The transverse-field Ising model on a heptagonal prism, at Γ = 3

With Pauli matrices on 14 sites, H = C − Γ Σ Xᵢ and C = Σ J ZᵢZⱼ over 21 bonds:
J = −1 on the path 1–2–…–7, the path 8–9–…–14, 1–7, 1–8, 2–9, 3–10, 4–11, 5–12, 6–13, 7–14, 8–14
Bound the lowest energy E₀.

Bounds are rounded outwards (lower ones down, upper ones up), and the values g(b) are rounded down before they are summed. Errors come from the printed bounds.

C is least, −21, in 2 configurations, such as all up. So −21 − 14×3 = −63 ≤ E₀ ≤ −42, the energy with every X = 1. Give each site half of its bonds' energy, of size at most ½Σ|J|. Xᵢ anticommutes with that, so E₀ ≥ −14×√(3² + 1.5²) ≥ −46.958.

No off-diagonal element is positive, so E₀ ≥ min Hψ/ψ over configurations, for any ψ > 0 (Barta). Take ψ = r^(C/2) with r = 0.847. If flipping site i raises C by 2bᵢ, then Hψ/ψ = Σ g(bᵢ) with g(b) = −b/2 − 3×0.847ᵇ, which is at least −3.323 at b = 3, −3.041 at 1, −3.042 at −1, −3.438 at −3. The worst configuration at each value of C:
C | configurations | down spins of the worst | Hψ/ψ
−21 | 2 | {} | 14g(3) ≥ −46.522
−15 | 28 | {1} | 10g(3) + 3g(1) + g(−3) ≥ −45.791
−13 | 70 | {1,2} | 8g(3) + 4g(1) + 2g(−1) ≥ −44.832
−11 | 168 | {1,2,8} | 7g(3) + 4g(1) + 3g(−1) ≥ −44.551
−9 | 392 | {2,8} | 8g(3) + 2g(1) + 2g(−1) + 2g(−3) ≥ −45.626
−7 | 786 | {2,3,8} | 6g(3) + 3g(1) + 4g(−1) + g(−3) ≥ −44.667
−5 | 1526 | {1,3,8,9} | 5g(3) + 4g(1) + 3g(−1) + 2g(−3) ≥ −44.781
−3 | 2380 | {2,7,8} | 6g(3) + 2g(1) + 2g(−1) + 4g(−3) ≥ −45.856
−1 | 2828 | {2,3,7,8} | 4g(3) + 3g(1) + 4g(−1) + 3g(−3) ≥ −44.897
1 | 2870 | {1,2,4,8,10} | 3g(3) + 4g(1) + 3g(−1) + 4g(−3) ≥ −45.011
3 | 2394 | {2,4,8,10} | 4g(3) + 2g(1) + 2g(−1) + 6g(−3) ≥ −46.086
5 | 1456 | {2,4,5,8,10} | 2g(3) + 3g(1) + 4g(−1) + 5g(−3) ≥ −45.127
7 | 784 | {1,3,5,8,9,11} | g(3) + 4g(1) + 3g(−1) + 6g(−3) ≥ −45.241
9 | 462 | {2,4,7,8,10} | 2g(3) + 2g(1) + 2g(−1) + 8g(−3) ≥ −46.316
11 | 168 | {2,4,5,7,8,10} | g(3) + g(1) + 5g(−1) + 7g(−3) ≥ −45.64
13 | 28 | {1,2,4,6,8,10,12} | 2g(1) + 4g(−1) + 8g(−3) ≥ −45.754
15 | 28 | {2,4,6,8,10,12} | 2g(1) + 2g(−1) + 10g(−3) ≥ −46.546
17 | 14 | {2,4,6,7,8,10,12} | 4g(−1) + 10g(−3) ≥ −46.548
So Barta's bound is E₀ ≥ −46.548.

The eigenvector certifies −43.88782 ≤ E₀ ≤ −43.88781. It has mean X ≈ 0.95, and weight ≈ 0.0065 on the 2 minima of C. Optimized Barta and Rayleigh bounds, with sizes counted after symmetry, and errors from that upper end relative to the 1.88781 that it gains below −42:
  log ψ ∝ C (1 parameter): −46.527 (140%) and −43.834 (2.9%)
  a weight per bond (2 parameters): −46.500 (138%) and −43.834 (2.9%)
  + ZᵢZⱼ at distance 2 (4 parameters, 0.1 s): −44.569 (36%) and −43.8833 (0.24%)
  + all ZᵢZⱼ (7 parameters, 0.1 s): −44.082 (10%) and −43.88741 (0.021%)
  + any function of each bᵢ (8 parameters, 0.1 s): −43.979 (4.8%) and −43.88765 (<0.01%)
Minimizing ⟨H⟩ subject only to ⟨O†O⟩ ≥ 0 needs no enumeration. It gives −43.967 (4.2%; 22 moments) with O spanned by 1 and single Paulis, −43.967 (4.2%; 43 moments) with bond ZZ too and −43.8915 (0.20%; 247 moments, 1 s) with all bond strings.

The two simple lower bounds at other fields, each retuned:
Γ | anticommutation ≥ | r | Barta ≥ | E₀ ≤
0.25 | −21.29 | 0.42 | −21.26 | −21.14
1 | −25.24 | 0.6551 | −24.94 | −23.36
10 | −141.57 | 0.9509 | −141.38 | −140.52